Exactly solvable pieces for the SU(3) Heisenberg model on a modulated simple cubic lattice, J = (1, 2/3, 1/3, 2/3)

SU(3) spins, each with three colours, sit on an infinite simple cubic lattice with a periodic pattern of couplings. Its 3D cell has eight sites (A1 to A8), and A3(0,1,0) is A3 shifted by (0,1,0) cells. Each cell's 24 bonds form four symmetry classes:
class 1, J₁ = 1: A1–A4, A1–A6, A2–A3(0,1,0), A2–A7(0,0,1), A3–A8(0,0,1), A4–A5, A5–A6, A7–A8(0,1,0) (making squares)
class 2, J₂ = 2/3: A1–A4(0,1,0), A1–A6(0,0,1), A2–A3, A2–A7, A3–A8, A4–A5(0,0,1), A5–A6(0,−1,0), A7–A8 (making squares)
class 3, J₃ = 1/3: A1–A2, A3–A4, A5–A8, A6–A7 (making dimers)
class 4, J₄ = 2/3: A1–A8(1,0,1), A2–A5(−1,1,0), A3–A6(−1,0,0), A4–A7(1,−1,1) (making dimers)
H = Σ J Pᵢⱼ counts each bond once, and Pᵢⱼ swaps two sites' colours. Bound the ground-state energy per site, e.

Decimal bounds are rounded outwards (lower ones down, upper ones up). Gaps and percentages come from the printed numbers.

Let pₖ be the mean of ⟨P⟩ over class k. The classes have 1, 1, 1/2 and 1/2 bonds per site, so e = p₁ + (2/3)p₂ + (1/6)p₃ + (1/3)p₄. An operator inequality on a small piece, averaged over its symmetry copies, constrains p₁, p₂, p₃ and p₄ in any state. Minimizing e under such constraints gives a lower bound. A piece's sites are numbered as listed. The sum C of all swaps within a set equals Σ (column − row) over the boxes of its Young diagram, which has at most three rows, and subsets' diagrams combine by the Littlewood–Richardson rule. Diagrams are given by row lengths, in the order of the C terms.

Single bonds allow −1 ≤ p₁, p₂, p₃, p₄ ≤ 1, so e ≥ −13/6, with the optimum p = (−1, −1, −1, −1).

Stars.
(a) On the four-arm star {A1, A4, A6, A4(0,1,0), A8(1,0,1)}, P₁₂+P₁₃+P₁₄+P₁₅ = C(1…5) − C(2…5) has minimum −2, at [2,2,1] [2,2] (C = −2, 0) and [3,1,1] [3,1] (C = 0, 2), and next −1, at [4,1] [4] (C = 5, 6). Its bonds 1–2, 1–3 (class 1), 1–4 (class 2) and 1–5 (class 4) give 2p₁ + p₂ + p₄ ≥ −2, which the last optimum's −4 violates.
(b) On the five-arm star {A1, A2, A4, A6, A4(0,1,0), A6(0,0,1)}, P₁₂+P₁₃+P₁₄+P₁₅+P₁₆ = C(1…6) − C(2…6) has minimum −2, at [3,2,1] [3,2] (C = 0, 2) and [4,1,1] [4,1] (C = 3, 5), and next −1, for example at [2³] [2,2,1] (C = −3, −2). Its bonds 1–3, 1–4 (class 1), 1–5, 1–6 (class 2) and 1–2 (class 3) give 2p₁ + 2p₂ + p₃ ≥ −2, which the last optimum's −5 violates.
By (a) and (b), e = (1/3)(2p₁ + p₂ + p₄) + (1/6)(2p₁ + 2p₂ + p₃) ≥ −2/3 − 1/3 = −1, now at p = (−1, 0, 0, 0).

Complete multipartite pieces.
(c) On the square {A1, A5, A4, A6} (opposite corners first), P₁₃+P₁₄+P₂₃+P₂₄ = C(1…4) − C(3,4) − C(1,2) has minimum −2, at [2,1,1] [2] [1,1] (C = −2, 1, −1) and [2,2] [2] [2] (C = 0, 1, 1), up to swapping like groups of sites, and next 0, for example at [2,1,1] [1,1] [1,1] (C = −2, −1, −1). Its four bonds of class 1 give 4p₁ ≥ −2, which the last optimum's −4 violates.
The new optimum also rests on pieces of an earlier kind.
(d) The five-arm star {A1, A4, A6, A4(0,1,0), A6(0,0,1), A8(1,0,1)} has the levels of (b). Its bonds 1–2, 1–3 (class 1), 1–4, 1–5 (class 2) and 1–6 (class 4) give 2p₁ + 2p₂ + p₄ ≥ −2, which the last optimum's −2 just meets.
(e) On the six-arm star {A1, A2, A4, A6, A4(0,1,0), A6(0,0,1), A8(1,0,1)}, P₁₂+P₁₃+P₁₄+P₁₅+P₁₆+P₁₇ = C(1…7) − C(2…7) has minimum −2, at [3,3,1] [3,3] (C = 1, 3), [4,2,1] [4,2] (C = 3, 5) and [5,1,1] [5,1] (C = 7, 9), and next −1. Its bonds 1–3, 1–4 (class 1), 1–5, 1–6 (class 2), 1–2 (class 3) and 1–7 (class 4) give 2p₁ + 2p₂ + p₃ + p₄ ≥ −2, which the last optimum's −2 just meets.
By (d), (e) and (c), e = (1/6)(2p₁ + 2p₂ + p₄) + (1/6)(2p₁ + 2p₂ + p₃ + p₄) + (1/12)(4p₁) ≥ −1/3 − 1/3 − 1/6 = −5/6, now at p = (−1/2, −1/2, 0, 0).

Trial states give upper bounds.
A group of n sites, antisymmetrized in n colours, has P = −1 inside. Between groups of n and m sites with s colours in common, ⟨P⟩ = s/(nm).
Colour {A1, A6} with 1,2, {A2, A7(0,0,1)} with 1,3, {A3, A8(0,0,1)} with 2,3, {A4, A5} with 2,3, {A7, A2(0,0,−1)} with 2,3, {A8, A3(0,0,−1)} with 1,2, {A1(0,0,1), A4(0,0,1)} with 1,3 and {A5(0,0,1), A6(0,0,1)} with 1,2, and repeat by (1,0,0), (1,−1,2) and (0,1,0). Then p₁ = (8 × (−1) + 8 × 1/4)/16 = −3/8, p₂ = (13 × 1/4 + 3 × 1/2)/16 = 19/64, p₃ = (7 × 1/4 + 1/2)/8 = 9/32 and p₄ = (7 × 1/4 + 1/2)/8 = 9/32, so e ≤ −7/192 < −0.0364.
Colour {A1, A4, A5} with 1,2,3, {A2, A7(0,0,1), A8(0,1,1)} with 1,2,3 and {A3, A6(−1,0,0)} with 1,2, and repeat in every cell. Then p₁ = (4 × (−1) + 4 × 1/3)/8 = −1/3, p₂ = 1/3, p₃ = 1/3 and p₄ = (−1 + 3 × 1/3)/4 = 0, so e ≤ −1/18 < −0.0555.
Random colours have e = 13/18, and the second state gains 7/9 on that.

Each row keeps the pieces above it, except in the last column. Gaps run from the exact fractions above to the −1/18 of the second state, relative to that gain.
pieces added | inequalities kept for these pieces (the strongest for each left side) | e ≥ | gap | e ≥ from these and single bonds
single bonds | 8 | −2.1667 | 271% | −2.1667
stars | 28 | −1.0000 | 121% | −1.0000
complete multipartite pieces | 6 | −0.8334 | 100% | −1.0834
The last column also rests on:
  p₁ + p₂ + 2p₃ ≥ −2, from equal weights on the square {A1, A3, A2, A4} (opposite corners first)
  2p₁ + 2p₄ ≥ −2, from equal weights on the square {A1, A3(1,0,0), A6, A8(1,0,1)} (opposite corners first)
  2p₁ + 2p₂ ≥ −2, from equal weights on the square {A1, A5(0,1,0), A6, A4(0,1,0)} (opposite corners first)
  for complete multipartite pieces, e = (1/12)(p₁ + p₂ + 2p₃) + (1/6)(2p₁ + 2p₄) + (7/24)(2p₁ + 2p₂) ≥ −1/6 − 1/3 − 7/12 = −13/12
Of the inequalities kept in all rows together, 26 aren't printed above, as no bound in the table needs them.

So −0.8334 ≤ e ≤ −0.0555. The second state leaves slack 2 in (d), 7/3 in (e) and 2/3 in (c). Multiplied by 1/6, 1/6 and 1/12, that is 43%, 50% and 7% of the gap of 7/9. With e ≤ −1/18, single bonds and the lettered inequalities force p₁ ≥ −0.500.

Varying J₃ alone also uses:
  2p₁ + p₃ + p₄ ≥ −2, from equal weights on the four-arm star {A1, A2, A4, A6, A8(1,0,1)}
  p₁ + p₂ + 2p₃ ≥ −2, as above
The bound is then a broken line:
J₃ | optimal p | e ≥
0 to 2/3 | (−1/2, −1/2, 0, 0) | −5/6
2/3 to 2 | (−1/2, 0, −3/4, −1/4) | −7/12 − (3/8)J₃